BeB⁸⁺ at a bond length of 5, 5gπ state: a lower bound for an excited state, by cutting at its nodes

An electron moves around two fixed nuclei on the z axis: A, of charge 5, at z = −2.5, and B, of charge 4, at z = 2.5. The boron nucleus is A, not B. The electron's distances are a from A and b from B. In atomic units, without the constant Coulomb energy between A and B,
  H = −∇²/2 + V, with V = −5/a − 4/b.
Use the prolate spheroidal coordinates λ = (a + b)/5 and μ = (a − b)/5, and let p = λ² − μ², so that λ ≥ 1, −1 ≤ μ ≤ 1 and V = 2μ/(5p) − 18λ/(5p). The eigenfunctions with angular momentum 1 about the axis can be taken to be (x + iy) times a function of λ times a function of μ. E is the energy of the one with no nodes in λ and three nodes in μ, named here by its united-atom limit. Numerically, E ≈ −1.93705 (computed). The task is to prove E ≥ −1.94 without a basis set.

With the factor x + iy taken out, 12.5p(H + 1.94) acts as the sum of
  L = −(λ² − 1)∂²/∂λ² − 4λ∂/∂λ + 24.25λ² − 45λ and
  M = −(1 − μ²)∂²/∂μ² + 4μ∂/∂μ + 5μ − 24.25μ².
Let F be L's eigenvalue with no nodes, and G be M's with three nodes. If −1.94 is replaced by a higher energy, F + G falls, because p > 0, and it vanishes at E. So the claim is that F + G ≥ 0. Numerically F ≈ −7.2690 and G ≈ 7.3166, so the two lower bounds can afford to lose 0.0476 between them.

To bound an eigenvalue with n nodes, cut the range at any n points. Vanishing there is n conditions, so by the min–max principle the eigenvalue is at least the lowest of the pieces' own lowest eigenvalues, for functions that vanish at the cuts. Nothing is lost if the cuts are at the true nodes. By Barta's inequality, a piece's lowest eigenvalue is at least the infimum of w = Lφ/φ, or Mφ/φ, for any smooth φ that is positive inside it. Take φ to be exp(−S) times a factor that vanishes at the cuts, with separate coefficients in S on each piece. Each round works on one variable, and first tries moving its cuts, if any are free to move. If there are none, or that wins back too little of the loss, it adds a term instead. The terms to try are drawn at random from a short list, with some constants sized from the computed mean of λ. They are judged by the total over the pieces, since moving the cuts can share out a gain. Optimized values are only computed. The losses come from the printed numbers, as does the final percentage, which is rounded up.

λ needs no cut.
On λ ≥ 1, with φ = exp(−αλ),
  w = −α²(λ² − 1) + (4α − 45)λ + 24.25λ².
The best choice is α ≈ 3.55, for which inf w ≈ −7.76.

First cut μ at the nodes of the united atom's spherical harmonic, μ = −0.65, 0 and 0.65.
On −1 ≤ μ ≤ −0.65, with φ = (−0.65 − μ) exp(−αμ),
  w = −α²(1 − μ²) + (5 − 4α)μ − 24.25μ² − 2α(1 − μ²)/(−0.65 − μ) − 4μ/(−0.65 − μ).
The best choice is α ≈ 2.25, for which inf w ≈ −8.8.
On −0.65 ≤ μ ≤ 0, with φ = −μ(0.65 + μ) exp(−αμ),
  w = −α²(1 − μ²) + (5 − 4α)μ − 24.25μ² + (−2 + 2.6μ + 10μ²)/(μ(0.65 + μ)) − 2α(1 − μ²)(−0.65 − 2μ)/(μ(0.65 + μ)).
The best choice is α ≈ 1.47, for which inf w ≈ 12.7.
On 0 ≤ μ ≤ 0.65, with φ = μ(0.65 − μ) exp(−αμ),
  w = −α²(1 − μ²) + (5 − 4α)μ − 24.25μ² − (−2 − 2.6μ + 10μ²)/(μ(0.65 − μ)) + 2α(1 − μ²)(0.65 − 2μ)/(μ(0.65 − μ)).
The best choice is α ≈ −1.22, for which inf w ≈ 16.2.
On 0.65 ≤ μ ≤ 1, with φ = (μ − 0.65) exp(−αμ),
  w = −α²(1 − μ²) + (5 − 4α)μ − 24.25μ² + 2α(1 − μ²)/(μ − 0.65) + 4μ/(μ − 0.65).
The best choice is α ≈ −2.25, for which inf w ≈ 1.2.

Round 1. The bounds lose 0.49 on F and 16 on G, so work on G. The lowest piece is −1 ≤ μ ≤ −0.65. A piece's level rises as it shrinks, so adjust the cuts numerically, towards equal bounds. This stalls partway. Rounded, the new cuts are at μ = −0.701, 0.003 and 0.708, and inf w on the pieces is −4.8, 6.2, 10.7 and 5.8.

Round 2. The bounds lose 0.49 on F and 12 on G, so work on G. An attempt to move the cuts stalls far from equal bounds. The piece whose bound is furthest below its own computed level is −0.701 ≤ μ ≤ 0.003, where the best S is about 1.41μ, for which w is 7, 8, 10, 11 and 11 at μ = −0.67, −0.51, −0.35, −0.19 and −0.05. Try another term in S:
  term | inf w on each piece
  μ² | −3.0, 8.7, 12.5, 6.6
  μ⁴ | −3.0, 7.9, 12.4, 6.6
  μ⁶ | −3.1, 7.3, 12.1, 6.6
Keep μ², which has the highest total, so that S = αμ + βμ².

Round 3. The bounds lose 0.49 on F and 10 on G, so work on G. The lowest piece is −1 ≤ μ ≤ −0.701. A piece's level rises as it shrinks, so adjust the cuts numerically, towards equal bounds. Rounded, the new cuts are at μ = −0.7976, −0.1847 and 0.7165, and inf w on the pieces is 7.240, 7.246, 7.242 and 7.246.

Round 4. The bounds lose 0.49 on F and 0.077 on G, so work on F. The best S is about 3.55λ, for which w is −6.76, −7.66, −6.79, 10.38 and 106.19 at λ = 1.03, 1.23, 1.61, 2.57 and 4.45. Try another term in S:
  term | inf w
  λ² | not tried, as it would send w to −∞ for large λ
  1/(2 + λ) | −7.2838
  ln(1 + λ) | −7.3427
  λ³ | not tried, as it would send w to −∞ for large λ
  ln(2 + λ) | −7.4635
Keep 1/(2 + λ), so that S = αλ + β/(2 + λ).

Round 5. The bounds lose 0.015 on F and 0.077 on G, so work on G. An attempt to move the cuts gains little. The piece whose bound is furthest below its own computed level is −0.1847 ≤ μ ≤ 0.7165, where the best S is about −0.62885μ − 0.846μ², for which w is 19.840, 7.460, 7.264, 7.287 and 7.247 at μ = −0.14, 0.06, 0.27, 0.46 and 0.64. Try another term in S:
  term | inf w on each piece
  1/(2 + μ) | 7.264, 7.257, 7.323, 7.254
  μ⁶ | 7.265, 7.260, 7.253, 7.253
  ln(1 + μ²) | 7.267, 7.253, 7.288, 7.254
Keep 1/(2 + μ), which has the highest total, so that S = αμ + βμ² + γ/(2 + μ).

Round 6. The bounds lose 0.015 on F and 0.063 on G, so work on G. The lowest piece is 0.7165 ≤ μ ≤ 1. A piece's level rises as it shrinks, so adjust the cuts numerically, towards equal bounds. Rounded, the new cuts are at μ = −0.79774, −0.18583 and 0.71692, and inf w on the pieces is 7.2873, 7.2871, 7.2874 and 7.2869.

Round 7. The bounds lose 0.015 on F and 0.030 on G, so work on G. An attempt to move the cuts gains little. The piece whose bound is furthest below its own computed level is −0.18583 ≤ μ ≤ 0.71692, where the best S is about 0.5075μ − 1.208μ² + 5/(2 + μ), for which w is 11.376, 7.291, 7.331, 7.288 and 7.691 at μ = −0.14, 0.06, 0.27, 0.46 and 0.64. Try another term in S:
  term | inf w on each piece
  1/(2 − μ) | 7.2901, 7.2909, 7.3284, 7.2876
  ln(1 + μ²) | 7.2902, 7.2900, 7.3411, 7.2877
  ln(2 − μ) | 7.2901, 7.2907, 7.3317, 7.2876
  ln(2 + μ) | 7.2899, 7.2896, 7.3455, 7.2878
  μ⁴ | 7.2899, 7.2887, 7.3365, 7.2877
Keep ln(2 + μ), which has the highest total, so that S = αμ + βμ² + γ/(2 + μ) + δ ln(2 + μ).

Round 8. The bounds lose 0.015 on F and 0.029 on G, so work on G. The lowest piece is 0.71692 ≤ μ ≤ 1. A piece's level rises as it shrinks, so adjust the cuts numerically, towards equal bounds. Rounded, the new cuts are at μ = −0.79789, −0.18686 and 0.71726, and inf w on the pieces is 7.3144, 7.3147, 7.3144 and 7.3147.

The bounds are now about −7.2838 and 7.3144, whose sum is safely positive. So it is enough to prove F ≥ −7.3 and G ≥ 7.3. On each piece, try subsets of the terms, and keep the fewest that leave room for rounding. Round their coefficients one at a time, optimizing the rest again. With these rounded coefficients, each piece's inequality is one for a polynomial on an interval, and is proved by Bernstein subdivision:
  λ ≥ 1: φ = exp(−S) with S = 4.69λ + 11.8/(2 + λ) gives w ≥ −7.3
  −1 ≤ μ ≤ −0.79789: φ = (−0.79789 − μ) exp(−S) with S = 3.553μ² + 4.7/(2 + μ) + 16 ln(2 + μ) gives w ≥ 7.3
  −0.79789 ≤ μ ≤ −0.18686: φ = (0.79789 + μ)(−0.18686 − μ) exp(−S) with S = −0.293μ² + 2.5/(2 + μ) + 4.83 ln(2 + μ) gives w ≥ 7.3
  −0.18686 ≤ μ ≤ 0.71726: φ = (0.71726 − μ)(0.18686 + μ) exp(−S) with S = −21.177μ + 1.025μ² + 58.4/(2 + μ) + 70 ln(2 + μ) gives w ≥ 7.3
  0.71726 ≤ μ ≤ 1: φ = (μ − 0.71726) exp(−S) with S = −0.625μ² − 5.56 ln(2 + μ) gives w ≥ 7.3
Hence F + G ≥ 0, and E ≥ −1.94, which is within 0.16% of the computed E.